Eleven impenetrable particles of unequal masses

Point particles of masses 3, 4, 4, 6, 2, 6, 4, 2, 2, 2 and 6 keep that order in a hard box of length 1. H = −Σ(1/mᵢ)∂ᵢ², and ψ vanishes at every contact, so this is a billiard in an 11-simplex. Bound its ground energy E, in units of π².

Bounds are rounded outwards (lower ones down, upper ones up). Percentages come from the printed bounds.

Equal masses m are free fermions with E = 506/m, and adding mass lowers E, so 253/3 ≤ E ≤ 253.

Let s₀, …, s₁₁ be the gaps. Their product φ is positive, and its local energy Hφ/φ, whose minimum is a lower bound (Barta), is 2/(3s₀s₁) + 1/(2s₁s₂) + 1/(2s₂s₃) + 1/(3s₃s₄) + 1/(s₄s₅) + 1/(3s₅s₆) + 1/(2s₆s₇) + 1/(s₇s₈) + 1/(s₈s₉) + 1/(s₉s₁₀) + 1/(3s₁₀s₁₁). Apply AM–GM with the weights (8, 4, 6, 3, 8, 4, 5, 7, 6, 7, 5)/63. The resulting monomial is least at s = (8, 12, 10, 9, 11, 12, 9, 12, 13, 13, 12, 5)/126, so π²E ≥ 8×63³/(5⁵·8⁸·9¹⁸·10¹⁰·11¹¹·12⁵⁴·13²⁶·14¹⁴·16¹²·18³·20⁵·24¹⁸·30⁵)^(1/63), or E ≥ 95.51.

Dropping the kinetic energy of every (k + 1)-th particle turns it into a wall that may stand anywhere. A block between walls costs e/length², and by Hölder the blocks together cost at least (Σ∛e)³. Unequal blocks are triangles and tetrahedra, certified by finite elements. Their e and all cube roots are rounded down.

k | frozen particles | blocks' masses and e | cost
1 | 1, 3, 5, 7, 9, 11 | (4) 1/4; (6) 1/6; (6) 1/6; (2) 1/2; (2) 1/2 | (0.629 + 0.550 + 0.550 + 0.793 + 0.793)³ ≥ 36.42
1 | 2, 4, 6, 8, 10 | (3) 1/3; (4) 1/4; (2) 1/2; (4) 1/4; (2) 1/2; (6) 1/6 | (0.693 + 0.629 + 0.793 + 0.629 + 0.793 + 0.550)³ ≥ 68.26
2 | 1, 4, 7, 10 | (4, 4) 5/4; (2, 6) 1.555; (2, 2) 5/2; (6) 1/6 | (1.077 + 1.158 + 1.357 + 0.550)³ ≥ 71.06
2 | 2, 5, 8, 11 | (3) 1/3; (4, 6) 1.031; (6, 4) 1.031; (2, 2) 5/2 | (0.693 + 1.010 + 1.010 + 1.357)³ ≥ 67.41
2 | 3, 6, 9 | (3, 4) 1.450; (6, 2) 1.555; (4, 2) 1.821; (2, 6) 1.555 | (1.131 + 1.158 + 1.221 + 1.158)³ ≥ 101.7
3 | 1, 5, 9 | (4, 4, 6) 3.062; (6, 4, 2) 4.058; (2, 6) 1.555 | (1.452 + 1.595 + 1.158)³ ≥ 74.35
3 | 2, 6, 10 | (3) 1/3; (4, 6, 2) 4.173; (4, 2, 2) 5.629; (6) 1/6 | (0.693 + 1.609 + 1.778 + 0.550)³ ≥ 99.25
3 | 3, 7, 11 | (3, 4) 1.450; (6, 2, 6) 3.514; (2, 2, 2) 7 | (1.131 + 1.520 + 1.912)³ ≥ 95.00
3 | 4, 8 | (3, 4, 4) 3.888; (2, 6, 4) 4.173; (2, 2, 6) 5.063 | (1.572 + 1.609 + 1.717)³ ≥ 117.5

Each particle moves in k of its k + 1 rows, so E ≥ 36.42 + 68.26 ≥ 104.6, E ≥ (71.06 + 67.41 + 101.7)/2 ≥ 120.0 and E ≥ (74.35 + 99.25 + 95.00 + 117.5)/3 ≥ 128.7. From above, try Πsᵃ, with a power a for each gap.

gap | adjacent Σ1/m | a | Σ(1/m)/(2a − 1) | mean s
s₀ | 1/3 | 5/4 | 2/9 | 3.5/46.5 = 0.075
s₁ | 1/3 + 1/4 = 7/12 | 3/2 | 7/24 | 4/46.5 = 0.086
s₂ | 1/4 + 1/4 = 1/2 | 3/2 | 1/4 | 4/46.5 = 0.086
s₃ | 1/4 + 1/6 = 5/12 | 5/4 | 5/18 | 3.5/46.5 = 0.075
s₄ | 1/6 + 1/2 = 2/3 | 3/2 | 1/3 | 4/46.5 = 0.086
s₅ | 1/2 + 1/6 = 2/3 | 3/2 | 1/3 | 4/46.5 = 0.086
s₆ | 1/6 + 1/4 = 5/12 | 5/4 | 5/18 | 3.5/46.5 = 0.075
s₇ | 1/4 + 1/2 = 3/4 | 3/2 | 3/8 | 4/46.5 = 0.086
s₈ | 1/2 + 1/2 = 1 | 7/4 | 2/5 | 4.5/46.5 = 0.097
s₉ | 1/2 + 1/2 = 1 | 7/4 | 2/5 | 4.5/46.5 = 0.097
s₁₀ | 1/2 + 1/6 = 2/3 | 3/2 | 1/3 | 4/46.5 = 0.086
s₁₁ | 1/6 | 1 | 1/6 | 3/46.5 = 0.065

With Σ(2a + 1) = 46.5 and the fourth column's sum, Dirichlet's integral gives π²E ≤ 45.5×44.5×(659/180)/4. A polynomial factor improves on it:

degree | terms | E ≤ | excess over 128.7 | time
0 | 1 | 187.8 | 46% | 5 ms
1 | 12 | 185.8 | 44% | 6 ms
2 | 78 | 172.4 | 34% | 10 ms
3 | 364 | 168.5 | 31% | 0.3 s

So 128.7 ≤ E ≤ 168.5, where the lower bound is that of k = 3. The last trial state has the mean gaps (0.069, 0.083, 0.080, 0.075, 0.087, 0.088, 0.076, 0.092, 0.102, 0.102, 0.088, 0.058).